A donor with three different masses

The masses along x, y and z are 1, 5/3 and 2.5. In effective atomic units H = ½p_x² + 0.3p_y² + 0.2p_z² − 1/r. Enclose E, the second level with even parity under x → −x, even parity under y → −y and even parity under z → −z, in the 3D continuum.

Bounds are rounded outwards (lower ones down, upper ones up). Gaps and percentages come from the printed numbers.

Lowering every inverse mass to 0.4 leaves a Coulomb level with n = 2, so E ≥ −1/(2·0.4·2²) ≥ −0.3125.

To prove E ≥ ε, show that H − ε has at most one negative eigenvalue. For a share t of the kinetic energy, write H − ε = [t(p² + λ²)/2 − 1/r] + W. The bracket is diagonal in the Sturmians, which are Coulomb functions with the common exponent λ and ⟨1/r⟩ = 1. Its entries are tλn − 1, with n = radial nodes + ℓ + 1, so only the first few are negative. W is a sum of squares ‖Xψ‖². Projecting each Xψ on a few Sturmians can only lower it, and leaves a finite matrix (Bazley–Fox).

Take t = 0.4, λ = 1.1 and ε = −0.2421, so that W = 0.3p_x² + 0.1p_y² + 0.0001. Drop the last term, which is positive. Let c₁ to c₈ be ψ's coefficients on (nℓ, abs(m)) = (1s, 0), (2s, 0), (3s, 0), (3d, 2), (3d, 0), (4s, 0), (4d, 2), (4d, 0). The bracket is nonnegative on all others, and on these it gives
  −0.56c₁² − 0.12c₂² + 0.32c₃² + 0.32c₄² + 0.32c₅² + 0.76c₆² + 0.76c₇² + 0.76c₈².
Projected on n ≤ 3, the term in p_x² adds
  0.09900(c₁ + (√2/3)c₂ − (√3/3)c₃ − √2 c₄ + (√6/3)c₅ − (1/3)c₆ − (√3/3)c₇ + (1/3)c₈)²
  + 0.1100(c₂ − (√2/2)c₆ − (√6/2)c₇ + (√2/2)c₈)².
The term in p_y² adds
  0.03300(c₁ + (√2/3)c₂ − (√3/3)c₃ + √2 c₄ + (√6/3)c₅ − (1/3)c₆ + (√3/3)c₇ + (1/3)c₈)²
  + 0.03667(c₂ − (√2/2)c₆ + (√6/2)c₇ + (√2/2)c₈)².
The sum has the diagonal −0.428, 0.0560, 0.364, 0.584, 0.408, 0.848, 1.02, 0.848. Eliminating c₈ down to c₁ gives the pivots 0.848, 1.02, 0.834, 0.405, 0.559, 0.351, 0.0097, −0.584. With only one negative pivot, E ≥ −0.2421.

Now every square is projected on n ≤ N + 1 and ℓ ≤ max ℓ + 1. The upper bound is Rayleigh–Ritz's on n ≤ N, with its own λ, and both are checked in interval arithmetic.
N | max ℓ | functions | λ | t | lower | upper | gap/binding | seconds, given λ
2 | 1 | 2 | 1.1 | 0.39 | −0.241 | −0.187 | 0.27 | 0.02
3 | 2 | 5 | 1.1 | 0.37 | −0.230 | −0.191 | 0.19 | 0.02
5 | 4 | 14 | 1.1 | 0.34 | −0.2118 | −0.2012 | 0.052 | 0.02
7 | 6 | 30 | 1.1 | 0.34 | −0.2063 | −0.20230 | 0.020 | 0.02
10 | 9 | 70 | 1.1 | 0.33 | −0.2041 | −0.20264 | 0.0072 | 0.03
14 | 10 | 154 | 1.1 | 0.33 | −0.20324 | −0.202681 | 0.0028 | 0.05
20 | 12 | 336 | 1.1 | 0.33 | −0.20289 | −0.202687 | 0.0010 | 0.2
28 | 15 | 672 | 1.1 | 0.33 | −0.202764 | −0.202688 | 3.7e-4 | 0.9
The binding energy obeys 0.202688 ≤ −E ≤ 0.202764, and relative gaps use its lower end. The earlier lower bounds fall short of the best upper one by 54% (heaviest mass) and 19% (the worked projection).

At N = 14 and ε = −0.20324, W = 0.335p_x² + 0.135p_y² + 0.035p_z² + 0.00359. Without the term in p_x², the bound is −0.293; without p_y², the bound is −0.249; without p_z², the bound is −0.218.

Keeping only the lowest angular momenta, at N = 14 and the same λ, with t searched afresh:
max ℓ | its weight in ψ at N = 28 (uncertified) | lower | upper
0 | 0.97121 | −0.214 | −0.187
2 | 0.02748 | −0.2038 | −0.2016
4 | 0.00125 | −0.20326 | −0.20262
6 | 5.4e-5 | −0.20324 | −0.202678
8 | 2.2e-6 | −0.20324 | −0.202681

The best Ritz function's moments (uncertified) are ⟨1/r⟩ ≈ 0.405, ⟨x²⟩ ≈ 5.89, ⟨y²⟩ ≈ 5.02, ⟨z²⟩ ≈ 4.97, ⟨p_x²⟩ ≈ 0.131, ⟨p_y²⟩ ≈ 0.216 and ⟨p_z²⟩ ≈ 0.361.

Other levels, bounded the same way:
sector | level | lower | upper | level − E ≥ | ≤
even in x, even in y, odd in z | 1 | −0.23421 | −0.23419 | −0.03153 | −0.03142
even in x, odd in y, even in z | 1 | −0.20092 | −0.20089 | 0.00176 | 0.00188
even in x, odd in y, odd in z | 1 | −0.10043 | −0.10041 | 0.10225 | 0.10236
even in x, even in y, even in z | 1 | −0.78894 | −0.78883 | −0.58626 | −0.58606

Varying the mass along z:
mass along z | binding at least | at most
0.75 | 0.13570 | 0.13578
1.75 | 0.17908 | 0.17914
2.5 | 0.20268 | 0.20277
3.5 | 0.22912 | 0.22925